A local energy with a node for a Morse-like well

(a) A particle on the line has H = −d²/dx² + V with V = (1/4)e^(−4x) − 4e^(−x) (ħ²/2m = 1). E₀ < E₁ < … are its levels. Bound the excited level E₁.
(b) As in (a), with V = (1/4)e^(−4x) − 10e^(−x).
(c) As in (a), with V = (1/4)e^(−4x) − 16e^(−x).

Bounds are rounded outwards (lower ones down, upper ones up). Gaps and percentages come from the rounded numbers as printed.

(a) Put y = e^(−x) > 0, so that y′ = −y and V = y⁴/4 − 4y.

Let ξ = P exp(−∫W dx) have one node. States that vanish at ξ's node form a subspace of codimension one, on which Barta's argument works on each side, so E₁ ≥ inf U with U = Hξ/ξ = V + W′ − W² + (2WP′ − P″)/P. W is chosen to cancel the pole, and primes mean d/dx.

Take P = y − 1 and W = −y²/2. Then
  2WP′ − P″ = y³ − y = (y² + y)(y − 1)
  V + W′ − W² = y² − 4y
  U = 2y² − 3y
  U + 9/8 = 2y² − 3y + 9/8 = 2(y − 3/4)² ≥ 0
so E₁ ≥ −9/8 > −1.13.

Take P = y − 4/5 and W = 7/10 − 3y/2. Then
  2WP′ − P″ = 3y² − 12y/5 = 3y(y − 4/5)
  V + W′ − W² = y⁴/4 − 9y²/4 − 2y/5 − 49/100
  U = y⁴/4 − 9y²/4 + 13y/5 − 49/100
  U + 49/100 = y⁴/4 − 9y²/4 + 13y/5 = y(y − 7/4)²(y/4 + 41/64) + (15/64)y(y − 33/20)² ≥ 0
so E₁ ≥ −49/100 = −0.49.

Upper bound. The eigenvalues of H on any two-dimensional subspace, its Ritz values, lie above E₀ and E₁ in turn. Take φ = y^(1/3) e^(−5y/3) and the orthogonal χ = (y − 1/5)φ. Matrix elements are taken as (g, Hh) = ∫(g′h′ + Vgh). Averaging over the normalized φ², ⟨yⁿ⁺¹⟩/⟨yⁿ⟩ = (3n + 2)/10, so ⟨y⟩ = 1/5, ⟨y²⟩ = 1/10, ⟨y³⟩ = 2/25, ⟨y⁴⟩ = 11/125, ⟨y⁵⟩ = 77/625 and ⟨y⁶⟩ = 1309/6250. Then
  (φ, Hφ) = ⟨y⁴/4 + 25y²/9 − 46y/9 + 1/9⟩ = 11/500 + 5/18 − 46/45 + 1/9 = −917/1500
  (φ, Hχ) = ⟨y⁵/4 − y⁴/20 + 25y³/9 − 22y²/3 + 22y/15 − 1/45⟩ = 77/2500 − 11/2500 + 2/9 − 11/15 + 22/75 − 1/45 = −267/1250
  (χ, Hχ) = ⟨y⁶/4 − y⁵/10 + 2509y⁴/900 − 86y³/9 + 23y²/5 − 86y/225 + 1/225⟩ = 1309/25000 − 77/6250 + 27599/112500 − 172/225 + 23/50 − 86/1125 + 1/225 = −2277/25000
  ‖χ‖² = ⟨y² − 2y/5 + 1/25⟩ = 1/10 − 2/25 + 1/25 = 3/50
The Ritz values solve (E + 917/1500)(E + 759/500) = 23763/31250, so E₀ ≤ −1597/1500 − √((34/75)² + 23763/31250) < −2.04 and E₁ ≤ −1597/1500 + √((34/75)² + 23763/31250) < −0.08.

So −0.49 ≤ E₁ ≤ −0.08, a gap of 19% of the spacing E₁ − E₀ (2.12). Numerically (uncertified) E₁ ≈ −0.113. On the same scale the lower bounds −1.13 and −0.49 miss it by 48% and 18%, and the upper by 1.6%.

(b) Put y = e^(−x) > 0, so that y′ = −y and V = y⁴/4 − 10y.

Take P = y − 1 and W = −y²/2. Then
  2WP′ − P″ = y³ − y = (y² + y)(y − 1)
  V + W′ − W² = y² − 10y
  U = 2y² − 9y
  U + 81/8 = 2y² − 9y + 81/8 = 2(y − 9/4)² ≥ 0
so E₁ ≥ −81/8 > −10.13.

Take P = y − 3/2 and W = 5/2 − 2y. Then
  2WP′ − P″ = 4y² − 6y = 4y(y − 3/2)
  V + W′ − W² = y⁴/4 − 4y² + 2y − 25/4
  U = y⁴/4 − 4y² + 6y − 25/4
  U + 20/3 = y⁴/4 − 4y² + 6y + 5/12 = (y − 7/3)²(y²/4 + 7y/6 + 15/196) + y²/147 + y/189 ≥ 0
so E₁ ≥ −20/3 > −6.67.

Upper bound. Take φ = y³ e^(−5y/2) and the orthogonal χ = (y − 6/5)φ. Averaging over the normalized φ², ⟨yⁿ⁺¹⟩/⟨yⁿ⟩ = (n + 6)/5, so ⟨y⟩ = 6/5, ⟨y²⟩ = 42/25, ⟨y³⟩ = 336/125, ⟨y⁴⟩ = 3024/625, ⟨y⁵⟩ = 6048/625 and ⟨y⁶⟩ = 66528/3125. Then
  (φ, Hφ) = ⟨y⁴/4 + 25y²/4 − 25y + 9⟩ = 756/625 + 21/2 − 30 + 9 = −11613/1250
  (φ, Hχ) = ⟨y⁵/4 − 3y⁴/10 + 25y³/4 − 35y² + 42y − 54/5⟩ = 1512/625 − 4536/3125 + 84/5 − 294/5 + 252/5 − 54/5 = −4476/3125
  (χ, Hχ) = ⟨y⁶/4 − 3y⁵/5 + 661y⁴/100 − 45y³ + 91y² − 324y/5 + 324/25⟩ = 16632/3125 − 18144/3125 + 499716/15625 − 3024/25 + 3822/25 − 1944/25 + 324/25 = −21594/15625
  ‖χ‖² = ⟨y² − 12y/5 + 36/25⟩ = 42/25 − 72/25 + 36/25 = 6/25
The Ritz values solve (E + 11613/1250)(E + 3599/625) = 3339096/390625, so E₀ ≤ −18811/2500 − √((883/500)² + 3339096/390625) < −10.94 and E₁ ≤ −18811/2500 + √((883/500)² + 3339096/390625) < −4.10.

So −6.67 ≤ E₁ ≤ −4.10, a gap of 38% of the spacing E₁ − E₀ (6.83). Numerically (uncertified) E₁ ≈ −4.224. On the same scale the lower bounds −10.13 and −6.67 miss it by 86% and 36%, and the upper by 1.8%.

(c) Put y = e^(−x) > 0, so that y′ = −y and V = y⁴/4 − 16y.

Take P = y − 2 and W = 3/2 − y²/2. Then
  2WP′ − P″ = y³ − 4y = (y² + 2y)(y − 2)
  V + W′ − W² = 5y²/2 − 16y − 9/4
  U = 7y²/2 − 14y − 9/4
  U + 65/4 = 7y²/2 − 14y + 14 = (7/2)(y − 2)² ≥ 0
so E₁ ≥ −65/4 = −16.25.

Upper bound. Take φ = y⁵ e^(−3y) and the orthogonal χ = (y − 5/3)φ. Averaging over the normalized φ², ⟨yⁿ⁺¹⟩/⟨yⁿ⟩ = (n + 10)/6, so ⟨y⟩ = 5/3, ⟨y²⟩ = 55/18, ⟨y³⟩ = 55/9, ⟨y⁴⟩ = 715/54, ⟨y⁵⟩ = 5005/162 and ⟨y⁶⟩ = 25025/324. Then
  (φ, Hφ) = ⟨y⁴/4 + 9y² − 46y + 25⟩ = 715/216 + 55/2 − 230/3 + 25 = −4505/216
  (φ, Hχ) = ⟨y⁵/4 − 5y⁴/12 + 9y³ − 64y² + 320y/3 − 125/3⟩ = 5005/648 − 3575/648 + 55 − 1760/9 + 1600/9 − 125/3 = −725/324
  (χ, Hχ) = ⟨y⁶/4 − 5y⁵/6 + 349y⁴/36 − 82y³ + 673y²/3 − 2050y/9 + 625/9⟩ = 25025/1296 − 25025/972 + 249535/1944 − 4510/9 + 37015/54 − 10250/27 + 625/9 = −5065/1296
  ‖χ‖² = ⟨y² − 10y/3 + 25/9⟩ = 55/18 − 50/9 + 25/9 = 5/18
The Ritz values solve (E + 4505/216)(E + 1013/72) = 105125/5832, so E₀ ≤ −943/54 − √((733/216)² + 105125/5832) < −22.89 and E₁ ≤ −943/54 + √((733/216)² + 105125/5832) < −12.02.

So −16.25 ≤ E₁ ≤ −12.02, a gap of 39% of the spacing E₁ − E₀ (10.8). Numerically (uncertified) E₁ ≈ −12.201. On the same scale the lower bound misses it by 37%, and the upper by 1.7%.